Heat-bath dynamics of binary sequences without 1100

Each site of an infinite chain holds 0 or 1. There may be no string 1100. All allowed configurations have equal weight. At rate 1 each site is redrawn given all the others. Bound the generator's gap Δ in equilibrium.

All bounds are rounded outwards (lower ones down, upper ones up). The percentage width comes from the printed bounds, as does the percentage after “at least”, which is rounded down.

Minus the generator is H = Σhᵢ, with projectors hᵢ = 1 − (conditional average over site i). In each context, with a dot for that site, the odds of 0:1 are
1:1 in 000·000 000·001 000·010 000·011 000·101 000·110 000·111 001·010 001·011 001·101 001·110 001·111 010·000 010·001 010·010 010·011 and 21 more
Elsewhere its value is forced.
The moves connect all fillings of 5 or more sites, so only constants are invariant.

H² is H plus anticommutators, and only nearby ones can be negative. They obey {hᵢ,hⱼ} ≥ −c(hᵢ + hⱼ), with c the largest canonical correlation below 1 between the two sites, given the rest. The leading cases at each distance, one for each nonzero value:
context | joint weights | c²
000··000 | [[1,1], [1,0]] | 1²/(2·1·2·1) = 1/4
000·1·010 | [[1,1], [0,1]] | 1²/(2·1·1·2) = 1/4
000·10·000 | [[1,1], [0,1]] | 1²/(2·1·1·2) = 1/4
So c ≤ 1/2, 1/2 and 1/2 at distances 1, 2 and 3: H² ≥ (1 − 2Σc)H has coefficient −2 and fails.

The transfer matrix on 000, 001, 010, 011, 100, 101, 110, 111 is [[1,1,0,0,0,0,0,0], [0,0,1,1,0,0,0,0], [0,0,0,0,1,1,0,0], [0,0,0,0,0,0,1,1], [1,1,0,0,0,0,0,0], [0,0,1,1,0,0,0,0], [0,0,0,0,0,1,0,0], [0,0,0,0,0,0,1,1]]. From x⁴(x − 1)(x³ − x² − x − 1) = 0 its top eigenvalue is 1.839, with left vector (1, 1, 1.544, 1.544, 0.8393, 1.839, 1.839, 1.839) and right (1, 0.8393, 1, 0.5437, 1, 0.8393, 0.4563, 0.5437). Unrounded, these give P(0000) = 0.0644, P(0001) = 0.0540, P(0010) = 0.0644, P(0011) = 0.0350, P(0100) = 0.0994, P(0101) = 0.0834, P(0110) = 0.0454, P(0111) = 0.0540, P(1000) = 0.0540, P(1001) = 0.0454, P(1010) = 0.1184, P(1011) = 0.0644, P(1101) = 0.0994, P(1110) = 0.0540, P(1111) = 0.0644.

Upper bounds. A test function Σₓe^(ikx)uₓ gives Δ ≤ f/S, its Dirichlet form over its variance, per site. Below, [w] is 1 where the string w occurs and 0 elsewhere. For u = [10] at k = π, f sums probability × rate × |change|² over one direction of each move that contributes: 00(1→0)0 0.0644 × 1/2 × 1; 010(1→0)0 0.0540 × 1/2 × 1; 1(1→0)1 0.118 × 1/2 × 1; 01(1→0)0 0.0454 × 1/2 × 4. S is the Fourier sum of the covariances at all distances, and both come from unrounded values. The best few distinct bounds from each length of string, with k the best multiple of π/2 or π/3 for each u:
u | mean | covariance at distance 0, 1, … | k | S | f | Δ ≤
[0] | 0.500 | 0.250, −0.0322, 0.0512 | 0 | 0.368 | 0.173 | 0.471
[00] | 0.218 | 0.170, 0.0710, 0.0169 | 0 | 0.4322 | 0.2917 | 0.675
[10] | 0.282 | 0.203, −0.0796, 0.0388 | π | 0.465 | 0.209 | 0.450
[010] | 0.183 | 0.149, −0.0334, 0.0206 | π | 0.2595 | 0.1753 | 0.676
[100] | 0.0994 | 0.0895, −0.00988, −0.00988 | π | 0.076712 | 0.067196 | 0.876
[1010] | 0.118 | 0.104, −0.0140, 0.0210, −0.0140 | π | 0.1979 | 0.1694 | 0.856
Optimizing u on 4, 5, 6, 7, 9 sites (7, 13, 24, 44, 149 parameters, 0.2 s) gives Δ ≤ 0.346, 0.344, 0.341, 0.339, 0.338 at k = π.

Lower bounds. Let εₘ be the least nonzero level of m consecutive terms with the worst fixed boundary. Terms more than 3 apart commute, so their products are ≥ 0, and ‖h‖ ≤ 1. Squaring the block and adding its translates, as Knabe did, then gives Δ ≥ (mεₘ − 3²)/(m − 3), which no length below makes positive. A semidefinite program also finds a γ for which H² − γH splits into positive m-term pieces and positive distant products, so Δ ≥ γ.
m | largest matrix | εₘ ≥ | that boundary | unknowns in the program | γ | seconds
4 | 15 | 0.1794 | 001…000 | 785 | 0.156 | 0.7
5 | 28 | 0.0761 | 011…000 | 2926 | 0.228 | 6
6 | 52 | 0.1145 | 011…000 | – | not run | 0.04
7 | 96 | 0.1408 | 011…000 | – | not run | 0.08
8 | 177 | 0.1639 | 011…000 | – | not run | 0.5

So 0.228 ≤ Δ ≤ 0.338, a width of 33% of the upper bound. The level ε₈ ≤ 0.1640, with 8, 14, 14, 14, 14, 14, 14, 8% of its energy on successive terms (averaged over its degenerate states), lies at least 28% below Δ: the ends put it inside the bulk gap.